Sobolev-type inequalities for a linear-plus-cubic potential in four dimensions

(a) A particle in four dimensions has H = −∇² + V with V = 4r³ + 2r (ħ²/2m = 1). E₀ is its lowest energy. Bound E₀ from below by integrals over the classically allowed region.
(b) E₀ is its lowest energy with angular momentum ℓ = 1. The rest is as in (a).
(c) E₀ is its lowest energy with angular momentum ℓ = 3. The rest is as in (a).

Bounds are rounded outwards (lower ones down, upper ones up), and integrals are rounded up. Gaps and percentages come from the rounded numbers as printed.

(a) The ground state has no node, so work among radial states. Here ∇²ψ = ψ″ + 3ψ′/r, with weight r³.

On the line, a well −v binds with energy at most κ², where κ^(2p − 1) = Cₚ∫vᵖ, C₁ = 1/2, C₂ = 3/16 and C₃ = 5/36 (Keller's sharp form of Sobolev's inequality). In the variable ln r, H ≥ μ says that the well r²(μ − V) binds with κ ≤ 1. V increases, so for μ = V(R) it is enough that Cₚ∫r^(2p − 1)(μ − V)ᵖ dr over (0, R) is at most 1.

With r = Rs, μ − V = a(1 − s³) + b(1 − s), where a = 4R³ and b = 2R. Let Iₚ = ∫r^(2p − 1)(μ − V)ᵖ over (0, R).

I₁ = R²(3a/10 + b/6) = 6R⁵/5 + R³/3. At R = 1.05, with each term rounded up, that is at most 1.532 + 0.386 = 1.918, within the allowed 2, so E₀ ≥ 4·1.05³ + 2·1.05 = 13461/2000 > 6.730.

I₂ = R⁴(9a²/140 + 9ab/140 + b²/60) = 36R¹⁰/35 + 18R⁸/35 + R⁶/15. At R = 1.13, with each term rounded up, that is at most 3.492 + 1.368 + 0.139 = 4.999, within the allowed 16/3, so E₀ ≥ 4·1.13³ + 2·1.13 > 8.031.

I₃ = R⁶(a³/60 + 131a²b/5460 + 109ab²/9240 + b³/504) = 16R¹⁵/15 + 1048R¹³/1365 + 218R¹¹/1155 + R⁹/63. At R = 1.09, with each term rounded up, that is at most 3.886 + 2.354 + 0.488 + 0.035 = 6.763, within the allowed 36/5, so E₀ ≥ 4·1.09³ + 2·1.09 > 7.360.

Upper bound. The mean energy of any trial state is at least E₀. The state ψ = e^(−a²r²/2) has ⟨rⁿ⁺²⟩/⟨rⁿ⟩ = (n + 4)/(2a²) and ⟨r⟩ = 3√π/(4a), and kinetic energy 2a². So ⟨H⟩ = 2a² + 15√π/(2a³) + 3√π/(2a), which has a minimum near a = 1.64, and a = 5/3 gives E₀ ≤ 50/9 + 81√π/50 + 9√π/10 = 50/9 + 63√π/25 < 10.023.

So 8.031 ≤ E₀ ≤ 10.023, a gap of 20% of the zero-point energy. Numerically (uncertified) E₀ ≈ 10.0018. On the same scale the lower bounds 6.730, 8.031 and 7.360 miss it by 33%, 20% and 26%, and the upper by 0.21%.

(b) Writing ψ = rYf(r), with Y a spherical harmonic, makes f a radial function in 6 dimensions, with ∇²f = f″ + 5f′/r and weight r⁵.

In the variable ln r, H ≥ μ says that the well r²(μ − V) binds with κ ≤ 2. V increases, so for μ = V(R) it is enough that Cₚ∫r^(2p − 1)(μ − V)ᵖ dr over (0, R) is at most 2^(2p − 1).

With r = Rs, μ − V = a(1 − s³) + b(1 − s), where a = 4R³ and b = 2R.

I₁ = R²(3a/10 + b/6) = 6R⁵/5 + R³/3. At R = 1.2, with each term rounded up, that is at most 2.986 + 0.576 = 3.562, within the allowed 4, so E₀ ≥ 4·1.2³ + 2·1.2 = 1164/125 = 9.312.

I₂ = R⁴(9a²/140 + 9ab/140 + b²/60) = 36R¹⁰/35 + 18R⁸/35 + R⁶/15. At R = 1.41, with each term rounded up, that is at most 31.95 + 8.04 + 0.53 = 40.52, within the allowed 128/3, so E₀ ≥ 4·1.41³ + 2·1.41 > 14.032.

I₃ = R⁶(a³/60 + 131a²b/5460 + 109ab²/9240 + b³/504) = 16R¹⁵/15 + 1048R¹³/1365 + 218R¹¹/1155 + R⁹/63. At R = 1.39, with each term rounded up, that is at most 149.1 + 55.6 + 7.1 + 0.4 = 212.2, within the allowed 1152/5, so E₀ ≥ 4·1.39³ + 2·1.39 > 13.522.

Upper bound. The state f = e^(−a²r²/2) has ⟨rⁿ⁺²⟩/⟨rⁿ⟩ = (n + 6)/(2a²) and ⟨r⟩ = 15√π/(16a), and kinetic energy 3a². So ⟨H⟩ = 3a² + 105√π/(8a³) + 15√π/(8a), which has a minimum near a = 1.68, and a = 5/3 gives E₀ ≤ 25/3 + 567√π/200 + 9√π/8 = 25/3 + 99√π/25 < 15.353.

So 14.032 ≤ E₀ ≤ 15.353, a gap of 8.6% of the height above the bottom of the well. Numerically (uncertified) E₀ ≈ 15.3339. On the same scale the lower bounds 9.312, 14.032 and 13.522 miss it by 39%, 8.5% and 12%, and the upper by 0.12%.

(c) Writing ψ = r³Yf(r), with Y a spherical harmonic, makes f a radial function in 10 dimensions, with ∇²f = f″ + 9f′/r and weight r⁹.

In the variable ln r, H ≥ μ says that the well r²(μ − V) binds with κ ≤ 4. V increases, so for μ = V(R) it is enough that Cₚ∫r^(2p − 1)(μ − V)ᵖ dr over (0, R) is at most 4^(2p − 1).

With r = Rs, μ − V = a(1 − s³) + b(1 − s), where a = 4R³ and b = 2R.

I₁ = R²(3a/10 + b/6) = 6R⁵/5 + R³/3. At R = 1.4, with each term rounded up, that is at most 6.454 + 0.915 = 7.369, within the allowed 8, so E₀ ≥ 4·1.4³ + 2·1.4 = 1722/125 > 13.77.

I₂ = R⁴(9a²/140 + 9ab/140 + b²/60) = 36R¹⁰/35 + 18R⁸/35 + R⁶/15. At R = 1.755, with each term rounded up, that is at most 285.2 + 46.3 + 2 = 333.5, within the allowed 1024/3, so E₀ ≥ 4·1.755³ + 2·1.755 > 25.13.

I₃ = R⁶(a³/60 + 131a²b/5460 + 109ab²/9240 + b³/504) = 16R¹⁵/15 + 1048R¹³/1365 + 218R¹¹/1155 + R⁹/63. At R = 1.775, with each term rounded up, that is at most 5835 + 1333 + 105 + 3 = 7276, within the allowed 36864/5, so E₀ ≥ 4·1.775³ + 2·1.775 > 25.91.

Upper bound. The state f = e^(−a²r²/2) has ⟨rⁿ⁺²⟩/⟨rⁿ⟩ = (n + 10)/(2a²) and ⟨r⟩ = 315√π/(256a), and kinetic energy 5a². So ⟨H⟩ = 5a² + 3465√π/(128a³) + 315√π/(128a), which has a minimum near a = 1.73, and a = 7/4 gives E₀ ≤ 245/16 + 495√π/98 + 45√π/32 < 26.76.

So 25.91 ≤ E₀ ≤ 26.76, a gap of 3.2% of the height above the bottom of the well. Numerically (uncertified) E₀ ≈ 26.728. On the same scale the lower bounds 13.77, 25.13 and 25.91 miss it by 48%, 6.0% and 3.1%, and the upper by 0.12%.